Weighted Anderson clusters for a spin-(5/2, ½, 1, ½) Heisenberg strip with four sites, one triangle, one square and one pendant spin per cell

Each cell n ∈ ℤ has spins aₙ, bₙ, cₙ and dₙ of lengths 5/2, ½, 1 and ½ (ħ = 1), and

H = Σₙ [aₙ·bₙ + bₙ·cₙ + aₙ·cₙ + bₙ·dₙ + bₙ·aₙ₊₁ + cₙ·bₙ₊₁].

Bound the ground-state energy per cell, e, by sharing each coupling among its copies in a finite cluster, equally and then optimally.

Gaps come from the printed, rounded bounds.

If the translates of K add up to H, then e is at least K's lowest level. All bounds are verified and rounded outwards. On the consecutive sites a₁, b₁, c₁, d₁, a₂, b₂ (written a₁…b₂), equal shares give

K = (1/2) (a₁·b₁ + a₂·b₂) + b₁·c₁ + a₁·c₁ + b₁·d₁ + b₁·a₂ + c₁·b₂.

The lowest sectors of K begin at −6.614 for total spin ½ (14 multiplets), −6.637 for 3/2 (22), −6.6503 for 5/2 (24) and −6.607 for 7/2 (23). So e ≥ −6.651.

The lowest multiplet has ⟨a₁·b₁⟩ = 0.19 and ⟨a₂·b₂⟩ = −1.58. To first order, moving part of a positive coupling to a copy with a higher mean raises the level. Optimizing and rounding gives

K = 0.8 a₁·b₁ + 0.2 a₂·b₂ + b₁·c₁ + a₁·c₁ + b₁·d₁ + b₁·a₂ + c₁·b₂.

The lowest sectors of K begin at −5.963 for total spin 3/2, −6.194 for 5/2, −6.4015 for 7/2 and −6.335 for 9/2. So e ≥ −6.402. This cluster's −6.393 in the table below uses the shares before rounding.

Matrix-product states of bond dimension χ give e ≤ −5.133 (χ = 2), −5.713 (χ = 4), −5.985 (χ = 8), −6.009 (χ = 16), −6.090 (χ = 32) and −6.095 (χ = 48). For 7 of the 12 clusters tried, picked by their results, the table has the lower bound with equal shares, that level's total spin, and the bound with optimized shares. A gap is the distance to −6.095 as a fraction of |e| ≈ 6.095.

cluster | spins | states | equal shares | total spin | gap | optimized | gap | time
a₁…b₂ | 6 | 864 | −6.651 | 5/2 | 9.1% | −6.393 | 4.9% | 0.03 s
b₁…d₂ | 7 | 864 | −7.575 | 5/2 | 24% | −6.747 | 11% | 0.04 s
d₁…b₃ | 7 | 1728 | −6.651 | degenerate | 9.1% | −6.393 | 4.9% | 0.03 s
a₁…c₂ | 7 | 2592 | −6.488 | 5/2 | 6.4% | −6.371 | 4.5% | 0.07 s
c₁…a₃ | 7 | 2592 | −6.75001 | degenerate | 11% | −6.75001 | 11% | 0.01 s
a₁…d₂ | 8 | 5184 | −6.470 | 3 | 6.2% | −6.370 | 4.5% | 0.1 s
b₁…b₃ | 9 | 10368 | −7.106 | 9/2 | 17% | −6.321 | 3.7% | 0.4 s

So −6.321 ≤ e ≤ −6.095. The lower bound comes from the row b₁…b₃, whose shares are listed below. Optimized, a₁…b₂ already beats the −6.470 of eight spins with equal shares. The cluster c₁…a₃, which cuts b₁·c₁, a₁·c₁, b₁·d₁, b₁·a₂ on the left and a₃·b₃, a₃·c₃, c₂·b₃ on the right, leaves an optimized gap of 0.65501, which is 2.4 times the 0.276 of a₁…c₂, which cuts b₀·a₁, c₀·b₁ on the left and b₂·d₂, b₂·a₃, c₂·b₃ on the right. On a₁…c₂ optimizing gains 0.117. With the rest kept equal, reweighting aₙ·bₙ alone recovers 51% of the unrounded gain; bₙ·cₙ alone, 47%; aₙ·cₙ alone, 27% (separate gains need not add up).

On b₁…b₃, the rounded shares below, listed from left to right, prove e ≥ −6.321. At the optimum, some state of the lowest level gives all copies of a term one mean. The means are uncertified.

term | copies' means at equal shares | new shares | common mean at the optimum | trial state
aₙ·bₙ | −1.15, −1.72 | 0.88, 0.12 | −0.892 | −0.854
bₙ·cₙ | −0.60, 0.31 | −0.33, 1.33 | 0.161 | 0.179
aₙ·cₙ | −3.48 | 1 | −3.355 | −3.384
bₙ·dₙ | −0.31, −0.29 | 0.2, 0.8 | −0.315 | −0.308
bₙ·aₙ₊₁ | −1.52, −1.43 | 0.25, 0.75 | −1.507 | −1.457
cₙ·bₙ₊₁ | −0.58, 0.04 | 0.36, 0.64 | −0.412 | −0.272

With coupling J on cₙ·bₙ₊₁, the cluster a₁…b₂ has these rounded best shares. The upper bounds use χ ≤ 16.

J | equal-share bound | shares of aₙ·bₙ | e ≥ | e ≤
0.25 | −6.522 | 0.9, 0.1 | −6.227 | −6.084
0.5 | −6.518 | 0.9, 0.1 | −6.220 | −6.042
1.5 | −6.926 | 0.75, 0.25 | −6.698 | −6.226
2 | −7.263 | 0.7, 0.3 | −7.067 | −6.503